The number of promoted electrons in 3-chlorofuran from energy bounds alone

3-Chlorofuran, C₄H₃ClO, is the planar ring O–CH–C(Cl)–CH–CH, numbered 1 to 5 in that order, with Cl6 on C3. The ring atoms lie on a circle in the yz plane, with z pointing from its centre to O1 and numbers increasing from +z towards +y, and outside bonds are radial. It has O1–C2 = 1.34, C2–C3 = 1.38, C3–C4 = 1.43, C4–C5 = 1.37, C5–O1 = 1.34, C3–Cl6 = 1.73 and C–H = 1.09 Å. Ĥ is the Coulomb Hamiltonian of 8 π electrons (44 more are frozen) in 6 orbitals: π₁² π₂² π₃² π₄² of Hartree–Fock (RHF) in cc-pVDZ, and the 2 virtual π combinations closest to the STO-3G space. Its rounded integrals define a finite-basis problem, not the continuum one. Energies are in mEh, with totals counted from E(RHF) = −687.553 Eh. The Fock levels are π₁ −659 (60% on O1), π₂ −509 (70% on Cl6), π₃ −388 (38% on C4), π₄ −325 (37% on C2), π₅ 237 (34% on C2) and π₆ 331 (38% on C4). Percentages are uncertified weights of orbitals on atoms and, below, of vectors in excitations i → a of the RHF determinant (only the largest are listed).

ψ is the lowest of 105 ¹A′ states (in Cs), and A is the number of promoted electrons, the total occupation of the orbitals that RHF leaves empty. Operators are projected on these states. Enclose ⟨A⟩ in ψ from the concavity of the lowest energy of Ĥ + λA, using a sharp floor under the second level and these trial states, found anew at each λ in fixed orbitals: Ritz vectors in the Hartree–Fock determinant's Krylov spaces. Bounds are rounded outwards. Widths are taken from the printed bounds; other table entries, intermediate steps and diagnostics use unrounded values.

As exceptions, the worked example's bounds on ⟨A⟩, its δ, each λ* and ratios quoted in the text come from the printed numbers. The Ritz bound U is rounded up, and Temple's L down.

The RHF value is 0. A's spectrum lies between A₋ = 0 and A₊ = 4. With ψ as a trial state, the lowest ¹A′ level of Ĥ + λA obeys E₀(λ) ≤ E₀(0) + λ⟨A⟩. So ⟨A⟩ is enclosed by a Ritz bound U ≥ E₀(0) and Temple's L = E − σ²/(β − E) ≤ E₀(±λ), where E and σ are a trial state's mean energy and spread. β is the second level (at λ = 0, 38% π₃ → π₅) rounded down, and is proved by an untimed Cholesky factorization after lifting the lowest state. λ is in mEh.

Krylov 4 (4 functions) has U = −49.662. At λ = 50, L = −44.1406 − 12.138²/(326 + 44.1406) ≈ −44.539, so ⟨A⟩ ≥ (−44.539 + 49.662)/50 ≈ 0.102. At λ = −50, L = −56.7990 − 18.293²/(196 + 56.7990) ≈ −58.123, so ⟨A⟩ ≤ (−49.662 + 58.123)/50 ≈ 0.170.
λ | E | σ | β | L | ⟨A⟩
−200 | −99.748 | 44.0 | −28 | −126.687 | ≤ 0.386
−100 | −66.367 | 23.5 | 126 | −69.239 | ≤ 0.196
−50 | −56.799 | 18.3 | 196 | −58.123 | ≤ 0.170
−20 | −52.287 | 16.0 | 237 | −53.172 | ≤ 0.176
−10 | −50.941 | 15.3 | 250 | −51.722 | ≤ 0.206
0 | −49.663 | 14.7 | 263 | −50.356 | –
10 | −48.449 | 14.1 | 276 | −49.064 | ≥ 0.059
20 | −47.293 | 13.6 | 288 | −47.844 | ≥ 0.090
50 | −44.141 | 12.1 | 326 | −44.539 | ≥ 0.102
100 | −39.740 | 10.2 | 387 | −39.985 | ≥ 0.096
200 | −33.161 | 7.61 | 504 | −33.270 | ≥ 0.081

Summed over excited states, the uncertified curvature −E₀″(0) is χ = 2×0.120²/524 (38% π₂ → π₅) + 2×0.276²/653 (34% π₁ → π₅) + 2×0.233²/773 (39% π₃ π₄ → π₅ π₆) + 2×0.173²/1051 (21% π₂ π₃ → π₅ π₆) + … ≈ 0.000665. If the uncertainty δ = U − L(0) = 0.694 and χ stayed constant, ±λ would give a width of 2δ/λ + χλ, which is least, 0.061, at λ* = √(1.388/0.000665) ≈ 46. Of the actual 0.068, rounding aside, about 51% comes from curvature, 37% from the errors of L and the rest from the error of U. Upper bounds E cannot replace L: doing so at λ = ±2 would claim [0.1239, 0.1252], and miss the true 0.1267.

For each trial space, trying round λ in a range set by λ*, the excitation gap and A's spread, and with the width in units of 0.127, the distance from RHF's 0 to the uncertified true 0.127:
trial | dimension | ms each | δ | λ* | best λ tried | lower | upper | width
RHF | 1 | <0.1 | 160 | 690 | 1000, −100 | A₋ | 3.3 | 26
Krylov 2 | 2 | 0.2 | 20 | 250 | 500, −100 | 0.04 | 0.63 | 4.6
Krylov 4 | 4 | 0.3 | 0.69 | 46 | ±50 | 0.102 | 0.170 | 0.54
Krylov 6 | 6 | 0.4 | 0.029 | 9.3 | ±10 | 0.120 | 0.134 | 0.11
Krylov 8 | 8 | 0.5 | 0.0010 | 1.7 | ±2 | 0.1255 | 0.1280 | 0.020

From Krylov 4 to Krylov 8, δ shrinks 690-fold and the width 27-fold. Every other configuration has A ≥ 1, so the RHF determinant has a weight of at least 0.8720 in ψ. The largest changes of occupation from RHF are π₁ −0.012, π₃ −0.037, π₄ −0.070, π₅ +0.075 and π₆ +0.051 (uncertified).